Two-sided Dirac bounds for a quark with scalar confinement

In the continuum in three dimensions (ħ = c = 1, unit mass), the radial Dirac equations are G′ + κG/r = (1 + S + E − V)F and F′ − κF/r = (1 + S − E + V)G, with V = −0.7/r and S = 0.4r^(3/2). The less singular solution is taken at r = 0. Bound the lowest level above −1 for κ = −1, κ = −2 and κ = 1. Errors are relative to E.

Bounds are rounded outwards (lower ones down, upper ones up). Errors come from the printed numbers.

Eliminating F shows that Q = ∫[(G′ + κG/r)²/(1 + S + E − V) + (1 + S − E + V)G²] dr vanishes on an eigenfunction. Its denominator is positive for E > −1, as V ≤ S. Completing the square with any guess y(r) for −F/G gives Q ≥ ∫(1 + y²)(L − E)G² dr, where L = V + ((1 + S)(1 − y²) + y′ − 2κy/r)/(1 + y²). So E ≥ inf L. Since Q falls as E rises, any G with Q < 0 at a trial energy puts a level below it (Talman's minimax). Averages are taken in G². From a simple start, and with coefficients from convex optimization, each step adds the term that does best and can be rounded and proved in interval arithmetic, with near ties going to the shorter formula. A few of the others, picked by rank, are compared with it, using unrounded and uncertified optima. The tables give L at a few radii, the lower bound's error, and the time to round and prove it. Errors are measured from the middle of a validated node count's interval.

Take κ = −1.
1. With y = 0.5, L = V + (0.75(1 + S) + 1/r)/1.25 ≥ 0.878, tightest at r ≈ 0.60.
2. Adding r/√(4 + r²) removes 88% of the error. That gain would be 95% as large with e^(−0.5r) and 31% with r/(0.01 + r²). With y = 0.4084 + 0.3r/√(4 + r²), y′ + 2y/r = 0.8168/r + 0.6(6 + r²)/(4 + r²)^(3/2) and L ≥ 0.981, tightest at r ≈ 0.79.
3. Adding r/(4 + r²) removes 88% of the error. That gain would be 91% as large with r/√(1 + r²) and 53% with 1/(0.2 + r). With y = 0.4084 + 0.53r/√(4 + r²) − 0.463r/(4 + r²), y′ + 2y/r = 0.8168/r + 1.06(6 + r²)/(4 + r²)^(3/2) − 0.463(12 + r²)/(4 + r²)² and L ≥ 0.9934, tightest at r ≈ 0.67 and 1.7.
4. Adding r/√(0.04 + r²) removes 80% of the error. That gain would be 98% as large with e^(−5r) and 73% with r/(1 + r). With y = 0.4085 + 0.52r/√(4 + r²) − 0.4298r/(4 + r²) − 0.00302r/√(0.04 + r²), y′ + 2y/r = 0.817/r + 1.04(6 + r²)/(4 + r²)^(3/2) − 0.4298(12 + r²)/(4 + r²)² − 0.0151(3 + 50r²)/(1 + 25r²)^(3/2) and L ≥ 0.99476, tightest at r ≈ 0.58 and 1.5.
A node count gives 0.995094 < E < 0.995095.
step | L(0.1) | L(0.38) | L(0.78) | L(1.3) | L(2) | error | time
1 | 1.608 | 0.919 | 0.894 | 1.033 | 1.329 | 12% | 20 ms
2 | 1.012 | 0.991 | 0.982 | 0.999 | 1.083 | 1.4% | 0.1 s
3 | 1.0111 | 0.9960 | 0.9936 | 0.9941 | 0.9943 | 0.17% | 0.2 s
4 | 0.99504 | 0.99508 | 0.99492 | 0.99488 | 0.99726 | 0.034% | 0.4 s
G = r e^(−1.8r) has ⟨V + S⟩ ≈ −0.91942 and ⟨1.8²/(2.014 + S − V)⟩ ≈ 0.93229, whose sum is below 0.014, so E ≤ 1.014 (1.9%). The Schrödinger equation gives about 1.4347, rest mass included, which these bounds exclude even without the node count.

Take κ = −2.
1. With y = 0.4, L = V + (0.84(1 + S) + 1.6/r)/1.16 ≥ 1.67, tightest at r ≈ 1.2.
2. Adding r/(25 + r²) removes 99% of the error. That gain would be 87% as large with r e^(−0.2r). With y = 0.185 + 4.69r/(25 + r²), y′ + 4y/r = 0.74/r + 4.69(125 + 3r²)/(25 + r²)² and L ≥ 1.806, tightest at r ≈ 0.81 and 1.8.
3. Adding e^(−0.2r) removes 25% of the error. That gain would be 99% as large with 1/(5 + r). With y = 0.46 + 3.41r/(25 + r²) − 0.2752e^(−0.2r), y′ + 4y/r = 1.84/r + 3.41(125 + 3r²)/(25 + r²)² + 0.05504(r − 20)e^(−0.2r)/r and L ≥ 1.8064, tightest at r ≈ 0.92 and 2.0.
A node count gives 1.80759 < E < 1.80760.
step | L(0.4) | L(0.88) | L(1.4) | L(1.9) | L(3) | error | time
1 | 2.50 | 1.74 | 1.69 | 1.84 | 2.46 | 7.6% | 20 ms
2 | 1.8164 | 1.8062 | 1.8067 | 1.8062 | 1.8555 | 0.088% | 0.1 s
3 | 1.8213 | 1.8066 | 1.8073 | 1.8066 | 1.8252 | 0.066% | 0.2 s
G = r² e^(−1.8r) has ⟨V + S⟩ ≈ 0.07245 and ⟨1.8²/(2.852 + S − V)⟩ ≈ 0.77853, whose sum is below 0.852, so E ≤ 1.852 (2.5%). G = r² e^(−3.12√(r² + 4)) has ⟨V + S⟩ ≈ 0.074856 and ⟨(3.12r/√(4 + r²))²/(2.8117 + S − V)⟩ ≈ 0.736743, whose sum is below 0.8117, so E ≤ 1.8117 (0.23%).

Take κ = 1.
1. With y = −0.5, L = V + (0.75(1 + S) + 1/r)/1.25 ≥ 0.87, tightest at r ≈ 0.60.
2. Adding r/(0.5 + r) removes 94% of the error. That gain would be 97% as large with e^(−r). With y = −2.42 + 3.2r/(0.5 + r), y′ − 2y/r = 4.84/r − 6.4(1 + 4r)/(1 + 2r)² and L ≥ 1.666, tightest at r ≈ 1.2.
3. Adding r e^(−r) removes 93% of the error. That gain would be 99% as large with r/(1 + r²). With y = −2.402 + 3.392r/(0.5 + r) − 0.386r e^(−r), y′ − 2y/r = 4.804/r − 6.784(1 + 4r)/(1 + 2r)² + 0.386(1 + r)e^(−r) and L ≥ 1.7141, tightest at r ≈ 0.17, 1.0 and 2.7.
A node count gives 1.71780 < E < 1.71781.
step | L(0.1) | L(0.51) | L(1) | L(1.6) | L(2) | error | time
1 | 1.61 | 0.88 | 0.94 | 1.15 | 1.33 | 49% | 10 ms
2 | 1.682 | 1.741 | 1.674 | 1.711 | 1.813 | 3.0% | 0.1 s
3 | 1.7265 | 1.7233 | 1.7143 | 1.7181 | 1.7177 | 0.22% | 0.3 s
G = r² e^(−2.1r) has ⟨V + S⟩ ≈ −0.17756 and ⟨(3/r − 2.1)²/(2.747 + S − V)⟩ ≈ 0.92370, whose sum is below 0.747, so E ≤ 1.747 (1.7%).

Without the node counts, the best bounds above put E(−2) − E(−1) between 0.792 and 0.817, and E(1) − E(−2) between −0.098 and −0.059, which fixes the sign of this spin–orbit splitting.